Where are the electrons of Md¹³⁺?

The mendelevium ion Md¹³⁺ has 88 electrons and a fixed nucleus, with H = Σᵢ(−½∇ᵢ² − 101/rᵢ) + W (continuum, nonrelativistic, atomic units), where W sums 1/rᵢⱼ over 3828 pairs. Let n count the electrons within R of the nucleus. Bound ⟨n⟩ in an exact ground state, of energy E, for R = 0.02, 0.067, 0.17, 0.46 and 1.4 bohr.

Bounds are rounded outwards (lower ones down, upper ones up). The gap and percentages come from the printed numbers.

The Hartree–Fock determinant [Xe] 4f¹⁴ 5d¹⁰ 5f⁹ 6s ⁷H° gives E ≤ −31983. So for any number t, a lower bound L on H + tn gives, in the ground state, t⟨n⟩ ≥ L − E ≥ L + 31983. Smearing the 88 electrons to Gaussians of width s lowers their repulsion, and their difference from a screening charge (charges q shaped like exp(−r²/a²)) has a positive Coulomb energy. Dropping that square gives Onsager's inequality W ≥ Σᵢu(rᵢ) − D, with u(r) = maxₛ[Σq erf(r/√(a² + s²))/r − 1/(√(2π)s)] and D = ΣΣqq′/√(π(a² + a′²)). That leaves independent electrons, whose lowest levels we add up. At t = 0, (q, a) = (3.2, 0.019), (13, 0.069), (33.8, 0.2), (37.6, 0.58) gives D ≤ 11565.94 (the unrounded sum of self-energies near 215, 977, 2279, 972 and cross terms near 656, 607, 234, 2344, 944, 2337). At a few radii, with one term for each Gaussian and the smeared electron's self-energy last, adding the terms as rounded:

r | best s | u(r) | screened charge 101 − ru
0.01 | 0.011 | 154 + 209 + 190 + 73 − 36 = 590 | 95.1
0.03 | 0.016 | 97 + 195 + 189 + 73 − 25 = 529 | 85.1
0.1 | 0.034 | 32.0 + 121.4 + 173.8 + 72.3 − 11.7 = 387.8 | 62.2
0.3 | 0.082 | 10.7 + 43.3 + 107.1 + 66.6 − 4.9 = 222.8 | 34.2
1 | 0.30 | 3.20 + 13.00 + 33.80 + 36.46 − 1.33 = 85.13 | 15.9
3 | 1.2 | 1.07 + 4.33 + 11.26 + 12.52 − 0.33 = 28.85 | 14.5

Lower bounds on the filled levels of −½∇² − 101/r + u are 1s² −4526.30, 2s² −814.10, 2p⁶ −792.85, 3s² −220.24, 3p⁶ −209.06, 3d¹⁰ −187.56, 4s² −65.83, 4p⁶ −60.36, 4d¹⁰ −49.94, 4f¹⁴ −35.27, 5s² −21.47, 5p⁶ −19.15, 5d¹⁰ −14.92, 5f¹⁰ −9.62, so E ≥ −20898.58 − 11565.94 ≥ −32465. That gap, 482 or 1.5% of the upper bound's size, gets divided by t, so t can't be small, while a large t distorts the atom.

The term tn is a barrier of radius R for t > 0, which bounds the count from below, and a well for t < 0, which bounds it from above. The screening is refitted each time. The table has the best t tried from a round series, and, if that gives information, a smaller and a larger one.

R | t | L | count
0.02 | 1000 | −30521 | ≥ 1.4
0.02 | 2000 | −28769 | ≥ 1.6
0.02 | 5000 | −24926 | ≥ 1.4
0.02 | −1000 | −34618 | ≤ 2.7
0.02 | −2000 | −37023 | ≤ 2.6
0.02 | −5000 | −46533 | ≤ 3.0
0.067 | 200 | −30529 | ≥ 7.2
0.067 | 500 | −27972 | ≥ 8.0
0.067 | 1000 | −24886 | ≥ 7.0
0.067 | −200 | −34601 | ≤ 13.1
0.067 | −500 | −38258 | ≤ 12.6
0.067 | −1000 | −45696 | ≤ 13.8
0.17 | 70 | −30577 | ≥ 20.0
0.17 | 150 | −28622 | ≥ 22.4
0.17 | 300 | −25794 | ≥ 20.6
0.17 | −70 | −34534 | ≤ 36.5
0.17 | −150 | −37184 | ≤ 34.7
0.17 | −300 | −42964 | ≤ 36.7
0.46 | 30 | −30709 | ≥ 42.4
0.46 | 70 | −28707 | ≥ 46.8
0.46 | 150 | −25991 | ≥ 39.9
0.46 | −20 | −33700 | ≤ 85.9
0.46 | −50 | −35704 | ≤ 74.5
0.46 | −100 | −39636 | ≤ 76.6
1.4 | 20 | −30868 | ≥ 55.7
1.4 | 50 | −28960 | ≥ 60.4
1.4 | 100 | −26306 | ≥ 56.7
1.4 | −700 | −94058 | ≤ 88.7 (no information)

For the barrier of height 500 and radius 0.067, (q, a) = (2.8, 0.019), (12.5, 0.081), (34.4, 0.21), (37.8, 0.59) gives D ≤ 10734.68 and, per electron, the lower bounds 1s² −4085.89, 2s² −591.09, 2p⁶ −504.85, 3s² −179.65, 3d¹⁰ −170.88, 3p⁶ −163.59, 4s² −56.02, 4p⁶ −50.38, 4d¹⁰ −45.36, 4f¹⁴ −39.59, 5s² −18.92, 5p⁶ −16.73, 5d¹⁰ −13.90, 5f¹⁰ −10.52, so H + tn ≥ −17237.30 − 10734.68 ≥ −27972. Hence ⟨n⟩ ≥ (−27972 + 31983)/500 ≥ 8.0. Keeping the screening of t = 0 would give only 7.8.

For the well of depth 500 and radius 0.067, (q, a) = (2.6, 0.017), (16, 0.058), (33.4, 0.2), (35.2, 0.57) gives D ≤ 12658.88 and, per electron, the lower bounds 1s² −4959.60, 2p⁶ −1158.22, 2s² −1121.91, 3d¹⁰ −256.85, 3s² −243.85, 3p⁶ −231.01, 4s² −70.27, 4p⁶ −64.75, 4d¹⁰ −63.85, 4f¹⁴ −30.84, 5s² −22.80, 5p⁶ −20.47, 5d¹⁰ −18.31, 6s² −9.93, 5f⁸ −9.14, so H + tn ≥ −25598.40 − 12658.88 ≥ −38258. Hence ⟨n⟩ ≤ (−38258 + 31983)/(−500) ≤ 12.6. Keeping the screening of t = 0 would give only 12.8.

Taking the best rows, and that the count lies between 0 and 88:

R | subshells with ⟨r⟩ < R | determinant's count | certified count | enclosed charge 101 − ⟨n⟩
0.02 | 1s | 2.0 | 1.6 to 2.6 | 98.4 to 99.4
0.067 | 1s 2s 2p | 10.1 | 8.0 to 12.6 | 88.4 to 93.0
0.17 | 1s 2s 2p 3s 3p 3d | 27.8 | 22.4 to 34.7 | 66.3 to 78.6
0.46 | 1s 2s 2p 3s 3p 3d 4s 4p 4d 4f | 59.9 | 46.8 to 74.5 | 26.5 to 54.2
1.4 | 1s 2s 2p 3s 3p 3d 4s 4p 4d 4f 5s 5p 5d 5f 6s | 87.1 | 60.4 to 88.0 | 13.0 to 40.6

The intervals span 50%, 46%, 44%, 46% and 32% of the determinant's counts. On average at most 27.6 electrons lie beyond 1.4 bohr.